Electrons at fillings 1/5, 2/5 and 2/3 of the n = 3 Landau level, near a stronger dielectric

Spin-polarized electrons on the infinite plane are confined to the n = 3 Landau level, with ν particles per flux quantum. Lengths are in magnetic lengths ℓ, and energies in e²/ℓ. A half-space with 9 times the host's permittivity begins at distance 3, which gives each unit charge an image −0.8. The pair potential is v(r) = 1/r − 0.8/√(r² + 36), with transform v̂(k) = 2π(1 − 0.8 exp(−6k))/k. The level's form factor is F = 1 − (3/2)x + (3/8)x² − (1/48)x³, with x = k². We bound ε, the least interaction energy per particle less the uniform mean field, in this projected model.

Bounds are rounded outwards: lower ones and their terms down, and upper ones (the trial states' energies) up. Gaps and percentages come from the printed numbers.

The guiding centres Rⱼ have a structure factor s = ⟨|Σⱼ exp(ik·Rⱼ)|²⟩/N ≥ 0, averaged over angles and without the mean density's peak. Write x = k² and [f] = ∫s f exp(−x/2) dx. A particle has on average aₘ = 2ν − 2(−1)ᵐ + [Lₘ] ≥ 0 partners of relative angular momentum m, with Laguerre's Lₘ(x). The statistics make aₘ = 0 for even m. Pairs of holes can't be negative in number either, so aₘ ≥ 8 − 4/ν for odd m. With U = (1 − (3/2)x + (3/8)x² − (1/48)x³)² v̂/(4π), ε = ε₀ + [U]/2, where ε₀ = −½∫U exp(−x/2) dx = −0.302393, rounded down. Since s ≥ 0, any W ≤ U has [W] ≤ [U]. A certificate is a W whose moment the constraints bound from below. Interval arithmetic proves each inequality for all x > 0.

Those are the pair constraints. For three-fermion operators O, ⟨O†O + OO†⟩ ≥ 0 gives matrix conditions on the same unknowns. T2 is for a pair with odd m and a hole with angular momentum j about it, up to some m + j. Its diagonal is aₘ/4 + [ψ] ≥ 1, where ψ = 2(i!/(i + l)!) xˡ Lᵢ⁽ˡ⁾(x)² exp(−x/2), i = min(m, j) and l = |m − j|. T1 is for three particles, up to some total angular momentum, and starts with 3a₁ + a₃ ≥ 16 − 16/(3ν).

ν = 1/5.
W = 0.0674L₀ + 0.0299L₂ + 0.0076L₃ + 0.0327L₄ + 0.0172L₅ + 0.0482L₆ + 0.0101L₇ = 0.2131 − 0.6593x + 1.356x²/2 − 1.6279x³/6 + 1.1952x⁴/24 − 0.5185x⁵/120 + 0.1189x⁶/720 − 0.0101x⁷/5040 ≤ U

x | 0.5 | 0.9 | 2 | 4.1 | 7 | 9.9 | 15
U | 0.0813 | 0.0020 | 0.1571 | 0.0197 | 0.5651 | 1.149 | 7.141
W | 0.0220 | 0.0013 | 0.1048 | 0.0195 | 0.4860 | 1.145 | 5.810

So [W] = 0.2866 − 0.4262ν + 0.0076a₃ + 0.0172a₅ + 0.0101a₇, and ε ≥ −0.30240 + 0.10068 = −0.20172.

ν = 2/5. Use T2 for m = 5 and j = 4, with ψ = (2/5)x(5 − 10x + 5x² − (5/6)x³ + (1/24)x⁴)² exp(−x/2). The optimum with pair constraints alone violates it, with a₅/4 + [ψ] = 0.597.
W = 0.0449L₀ + 0.0277L₂ + 0.0214L₄ + 0.0073L₅ + 0.0404L₆ + 0.005L₇ + 0.0072ψ = 0.1467 − 0.4549x + 0.9401x²/2 − 1.1416x³/6 + 0.8389x⁴/24 − 0.3547x⁵/120 + 0.0754x⁶/720 − 0.005x⁷/5040 + 0.0072ψ ≤ U

x | 0.5 | 0.8 | 2 | 4.7 | 7 | 10.2 | 15
U | 0.0813 | 0.0005 | 0.1571 | 0.0012 | 0.5651 | 1.064 | 7.141
W | 0.0166 | −0.0004 | 0.0683 | 0.0007 | 0.5035 | 1.062 | 7.083

So [W] = 0.2514 − 0.2934ν + 0.0055a₅ + 0.005a₇ + 0.0072(a₅/4 + [ψ] − 1), and ε ≥ −0.30240 + 0.06702 = −0.23538.

ν = 2/3. Use T2 for m = 3 and j = 0, with ψ = (1/3)x³ exp(−x/2). The optimum with pair constraints alone violates it, with a₃/4 + [ψ] = 0.832.
W = 0.0484L₀ + 0.0289L₂ + 0.000425L₃ + 0.0235L₄ + 0.0079L₅ + 0.0421L₆ + 0.0067L₇ + 0.0017ψ = 0.157925 − 0.492075x + 1.022375x²/2 − 1.249925x³/6 + 0.929x⁴/24 − 0.4012x⁵/120 + 0.089x⁶/720 − 0.0067x⁷/5040 + 0.0017ψ ≤ U

x | 0.5 | 0.8 | 2 | 4.8 | 7 | 10.9 | 15
U | 0.0813 | 0.0005 | 0.1571 | 0.0042 | 0.5651 | 0.7491 | 7.141
W | 0.0160 | −0.0002 | 0.0737 | 0.0036 | 0.5087 | 0.7435 | 6.351

So [W] ≥ 0.07608 + 0.0079(a₅ − 2) + 0.0067(a₇ − 2) + 0.0017(a₃/4 + [ψ] − 1), and ε ≥ −0.30240 + 0.03804 = −0.26436.

Upper bounds come from Hartree–Fock states. Uniform occupation gives νε₀, and each density wave adds its direct energy less its exchange.

State | ν = 1/5 | ν = 2/5 | ν = 2/3
uniform occupation | −0.0604 | −0.1209 | −0.2015
stripes | −0.1582 (period 7) | −0.2066 (period 7.1) | −0.2477 (period 7.1)
triangular Wigner crystal | −0.1532 | −0.1855 | −0.2349 (of holes)
triangular crystal of 2-particle bubbles | −0.1749 | −0.1885 | −0.2439 (of holes)
triangular crystal of 3-particle bubbles | −0.1491 | −0.2057 | −0.2512 (of holes)
triangular crystal of 4-particle bubbles | −0.1049 | −0.2084 | −0.2477 (of holes)
triangular crystal of 5-particle bubbles | – | −0.2000 | −0.2380 (of holes)

Optimized lower bounds follow, first from the pair constraints up to a given m, and last with one group of them left out.

Constraints | ν = 1/5 | ν = 2/5 | ν = 2/3 | Time
s ≥ 0 alone | −0.3024 | −0.3024 | −0.3024 | –
m ≤ 1 | −0.3024 | −0.3024 | −0.3024 | 0.05 s
m ≤ 3 | −0.3024 | −0.3024 | −0.3024 | 0.05 s
m ≤ 5 | −0.3024 | −0.3024 | −0.3024 | 0.05 s
m ≤ 7 | −0.2015 | −0.2362 | −0.2643 | 0.1 s
m ≤ 11 | −0.1912 | −0.2354 | −0.2633 | 0.1 s
m ≤ 15 | −0.1911 | −0.2353 | −0.2633 | 0.2 s
m ≤ 19 | −0.1910 | −0.2353 | −0.2633 | 0.2 s
pairs and T1 to 15 | −0.1910 | −0.2300 | −0.2633 | 0.3 s
pairs and T2 to 4 | −0.1910 | −0.2353 | −0.2629 | 0.2 s
pairs and T2 to 10 | −0.1908 | −0.2268 | −0.2600 | 0.5 s
pairs and T1 to 15 and T2 to 16 | −0.1901 | −0.2249 | −0.2593 | 1.4 s
m ≤ 19 without the statistics' zeros | −0.1911 | −0.2354 | −0.2634 | –
m ≤ 19 without aₘ ≥ 0 | −0.2188 | −0.2397 | −0.2633 | –
m ≤ 19 without hole pairs | – | – | −0.2676 | –

With gaps relative to the best trial state's gain over uniform occupation:
At ν = 1/5, −0.1901 ≤ ε ≤ −0.1749 (13%); T1 and T2 close 5.6% of the gap that pairs leave.
At ν = 2/5, −0.2249 ≤ ε ≤ −0.2084 (19%); T1 and T2 close 39% of the gap that pairs leave.
At ν = 2/3, −0.2593 ≤ ε ≤ −0.2512 (16%); T1 and T2 close 33% of the gap that pairs leave.

The first amplitudes at the relaxations' optima are uncertified, and 0 means under 0.0005.

m | 1 | 3 | 5 | 7
pseudopotential Vₘ | 0.215 | 0.184 | 0.165 | 0.132
ν = 1/5: aₘ with pair constraints | 0.67 | 0 | 0 | 0
with T1 and T2 | 0.68 | 0 | 0 | 0
in the best trial state | 1.00 | 0.005 | 0.04 | 0.20
ν = 2/5: aₘ with pair constraints | 2.04 | 0.84 | 0 | 0
with T1 and T2 | 1.77 | 0.99 | 0.55 | 0.31
in the best trial state | 1.82 | 1.04 | 0.90 | 1.04
ν = 2/3: aₘ with pair constraints | 3.00 | 2.00 | 2.00 | 2.00
with T1 and T2 | 2.78 | 2.30 | 2.08 | 2.00
in the best trial state | 2.75 | 2.30 | 2.23 | 2.47